Closed-form bounds for quaterrylene in the Hubbard model

The molecule is C₄₀H₂₀, with the SMILES c1cc2cccc3c4ccc5c6ccc7c8cccc9cccc(c%10ccc(c%11ccc(c(c1)c23)c4c%115)c6c%107)c98. Its 40 carbons, numbered in that order, have one π orbital each, and the 50 bonds are 1–2–…–34, 36–37, 38–39, 1–34, 3–35, 7–35, 8–36, 11–37, 12–38, 15–39, 16–40, 20–40, 24–40, 25–39, 28–38, 29–37, 32–36 and 33–35. The Hamiltonian is H = −t Σ hᵢⱼ + U Σ nᵢ↑nᵢ↓, where hᵢⱼ = Σσ (c†ᵢσ cⱼσ + h.c.) hops along a bond. Here t = 1 and U = 1, so energies are in units of t.

We bracket E₀, the lowest energy of this finite lattice model with 40 π electrons, from the bond graph and its spectrum. Working figures are rounded, while bounds come from interval arithmetic.

Bounds are rounded outwards (lower ones down, upper ones up), and working figures to the nearest. Gaps and percentages come from the printed bounds.

The graph is bipartite, with the 20 atoms 1, 3, 5, 7, 9, 11, 13, 15, 17, 19, 21, 23, 25, 27, 29, 31, 33, 36, 38 and 40 on one sublattice and 20 on the other, so by Lieb's theorem the ground state has spin 0. Its adjacency matrix A has no zero eigenvalues, and the eigenvalues are ±x, with x = 2.69024, 2.56665, 2.36697, 2.10099, 1.96595, 1.86494, 1.78367, 1.70043, 1.47802, 1.43773, 1.20527, 1.10042, 1 (four times), 0.89148, 0.83592, 0.54733 and 0.18454. Dropping the repulsion gives E₀ ≥ −2Σx ≥ −57.442.

Langer and Mattis's bound splits H − 10 by spin, into two copies of Tσ + 0.25Σsᵢ(nᵢσ − ½), where Tσ is one spin's hopping and sᵢ = 2nᵢ,−σ − 1 = ±1 is conserved. With s the diagonal matrix of those signs, each is at least −½tr√(A² + 0.0625 − 0.25(As + sA)). Changing sign on one sublattice reverses only the last term, so by concavity it can be dropped:
E₀ ≥ 10 − tr√(A² + 0.0625) ≈ 10 − 2(2.7018 + 2.5788 + 2.3801 + 2.1158 + 1.9818 + 1.8816 + 1.8011 + 1.7187 + 1.4990 + 1.4593 + 1.2309 + 1.1285 + 4×1.0308 + 0.9259 + 0.8725 + 0.6017 + 0.3107) = −48.6228, and the certified bound is E₀ ≥ −48.623.

Counting closed walks avoids the eigenvalues. From tr A² = 100, Jensen's inequality gives E₀ ≥ 10 − 40√(5/2 + 0.0625) ≥ −54.032. The graph has 50 bonds, 80 two-bond paths, 132 three-bond paths, 20 three-armed stars and 11 6-cycles, so tr A⁴ = 2×50 + 4×80 = 420 and tr A⁶ = 2×50 + 12×80 + 6×132 + 12×20 + 12×11 = 2224. The Gauss rule with these moments of y = x² has nodes at the roots of 85y² − 587y + 575, 1.1818 and 5.7241, with weights 28.3917 and 11.6083. It can only overestimate √(y + 0.0625), whose fourth derivative is negative, so E₀ ≥ −49.595, which recovers 82% of the 5.409 that Jensen lost.

From above, the free determinant has double occupancy 1/4 on each atom, so E₀ ≤ 10 − 2Σx ≤ −47.441.

The free determinant Φ can also be mixed with Σ(nᵢ↑ − ½)(nᵢ↓ − ½)Φ. Φ's bond orders pᵢⱼ = (sign A)ᵢⱼ are 0.702 (1–2), 0.634 (1–34), 0.552 (2–3), 0.526 (3–35), 0.632 (6–7), 0.429 (7–8), 0.529 (7–35), 0.616 (8–9), 0.526 (8–36), 0.671 (9–10), 0.612 (10–11), 0.441 (11–12), 0.526 (11–37) and 0.535 (36–37) up to symmetry. Before rounding, they have Σp⁴ = 6.158 over all pairs and Σp³ = 9.989 over bonds. By Wick's theorem the new state has norm² v = (40 + 2×6.158)/16 = 3.270, and lies (57.441 + 2×9.989)/(4v) = 5.919 above Φ. This two-state mixture has about −47.441 + 2.9595 − √(2.9595² + v), and gives E₀ ≤ −47.949.

With the two-state mixture, −48.623 ≤ E₀ ≤ −47.949, a gap of 1.4% of that state's binding energy from separate atoms. Redoing the closed-form constructions at other U gives:

U | E₀ ≥ | ≤ free determinant | ≤ two-state mixture | gap to the best of these
0.25 | −55.021 | −54.941 | −54.975 | 0.084%
0.5 | −52.753 | −52.441 | −52.576 | 0.34%
2 | −41.706 | −37.441 | −39.154 | 6.5%
3 | −36.215 | −27.441 | −30.660 | 18%
4 | −31.812 | −17.441 | −22.296 | 43%